Sturmian bounds for H₁₆¹⁵⁺ as a twisted octagonal prism

Nuclei 1–8 (charge 1) are at height z = 0.6, 1.56 from the z axis, at azimuths 45/8°, 405/8°, …, 2565/8°; nuclei 9–16 (charge 1) are at height z = −0.6, 1.56 from the z axis, at azimuths −45/8°, 315/8°, …, 2475/8°. They are held fixed. An electron in ℝ³, at distances r₁, …, r₁₆ from them, has H = −½Δ − 1/r₁ − … − 1/r₁₆ in atomic units. We enclose its ground energy E.

Bounds are rounded outwards (lower ones down, upper ones up). Gaps come from the printed bounds.

The point group D₈ makes all 16 sites equivalent. The table gives the distances Rᵢⱼ, the potential of the other charges Zⱼ, and ⟨H⟩ (rounded up) in each nucleus's own 1s orbital. Distances, overlaps and matrices are shown rounded, but used unrounded.
site | to 1–16 | Σ Zⱼ/Rᵢⱼ | 1s energy
1 | 1.19 (×2), 1.24, 1.50, 1.90, 2.21 (×2), 2.31, 2.69, 2.88 (×2), 3.002, 3.12, 3.22, 3.33 | 7.34 | −7.16
Site 1 gives E ≤ −7.16, and merging all 16 units of charge gives E ≥ −128.

In the inner product of −½Δ + k²/2, k/rᵢ = Σₙ Pᵢₙ/n, where Pᵢₙ projects on the n² Sturmians of shell n about site i (hydrogen orbitals, all with exponent k). So H ≥ −k²/2 exactly when K = Σ ZᵢPᵢₙ/n is at most k (Birman–Schwinger). Past shell N, replacing 1/n by 1/(N+1) raises K and gives a lower bound on E, while replacing it by 0 gives an upper bound. As Σₙ Pᵢₙ = 1, either leaves a finite matrix.

For N = 1, K ≤ 8 + ½Σ ZᵢPᵢ₁, and that sum's nonzero eigenvalues are those of Mᵢⱼ = S(Rᵢⱼ)Zⱼ, with the overlap S(R) = (1+kR)e^(−kR). For a positive v, the top one lies between the least and greatest (Mv)ᵢ/vᵢ (Collatz–Wielandt). At k = 8.6, S(1.19) = 0.00039 and the rest are under 0.0005. Each row sums to 1 + 2×0.00039 + …, which unrounded is at most 1.002. So K ≤ 8 + 1.002/2 ≤ 8.6, and E ≥ −36.98.
For the upper bound, K ≥ Σ ZᵢPᵢ₁. At k = 2.15, S(1.19) = 0.274, S(1.24) = 0.256, S(1.50) = 0.167, S(1.90) = 0.086, S(2.21) = 0.050, S(2.31) = 0.041, S(2.69) = 0.021, S(2.88) = 0.015, S(3.002) = 0.012, S(3.12) = 0.0094, S(3.22) = 0.0078 and S(3.33) = 0.0064. Each row sums to 1 + 2×0.274 + 0.256 + 0.167 + 0.086 + 2×0.050 + 0.041 + 0.021 + 2×0.015 + 0.012 + 0.0094 + 0.0078 + 0.0064, which unrounded is at least 2.282. So K reaches 2.282 ≥ 2.15, and E ≤ −2.31125.

More shells, with k tuned, give these bounds in interval arithmetic. Only functions invariant under D₈ are needed, as the ground state is positive.
N | functions | tail 16/(N+1) | lower | upper | gap/(−E) | time
1 | 1 | 8 | −36.2 | −2.4 | 380% | 10 ms
2 | 5 | 16/3 | −18.1 | −3.9 | 160% | 10 ms
3 | 14 | 4 | −12.0 | −5.4 | 74% | 20 ms
4 | 30 | 16/5 | −9.92 | −6.73 | 36% | 20 ms
6 | 91 | 16/7 | −8.99 | −8.44 | 6.2% | 30 ms
8 | 204 | 16/9 | −8.919 | −8.857 | 0.70% | 0.1 s
12 | 650 | 16/13 | −8.9082 | −8.8984 | 0.11% | 1.2 s
16 | 1496 | 16/17 | −8.9061 | −8.9019 | 0.047% | 7.8 s
17 | 1785 | 8/9 | −8.9059 | −8.9024 | 0.039% | 11 s
From N = 8 to 17 the gap falls like N^−3.8. The upper bound passes site 1's −7.16 by N = 6. An uncertified Ritz calculation in 516 Gaussians gives −8.9036.

A cut only misprices the weight beyond it. Here, uncertified, are the N = 17 trial state's weights ⟨Pᵢₙ⟩ in percent, the Gaussians' ⟨1/rᵢ⟩ = −∂E/∂Zᵢ, and the same derivative of the N = 2 lower bound.
site | n=1 | 2 | 3 | 4 | 5 | 6 | n>6 | ⟨1/rᵢ⟩ | at N=2
1 | 2.7 | 8.6 | 16.3 | 20.6 | 19.6 | 16.1 | 16.1 | 0.607 | 2.22
So ⟨−½Δ⟩ ≈ −8.904 + 16×0.607 ≈ 0.81.

Multiplying every length by t, at N = 12, with the nuclear repulsion U ≥ 58.74/t:
t | E | gap/(−E) | E + U at least
0.25 | [−29.0734, −29.0688] | 0.016% | 205
0.5 | [−16.4552, −16.4494] | 0.035% | 101
0.75 | [−11.5394, −11.5319] | 0.065% | 66.7
1 | [−8.9082, −8.8984] | 0.11% | 49.8
1.25 | [−7.267, −7.253] | 0.19% | 39.7
1.5 | [−6.143, −6.126] | 0.28% | 33.0
2 | [−4.707, −4.679] | 0.60% | 24.6
E rises with t (Lieb–Simon), so each row's lower bound holds out to the next, starting from −128 at t = 0. That keeps E + U above hydrogen's −0.5 for all t ≤ 2.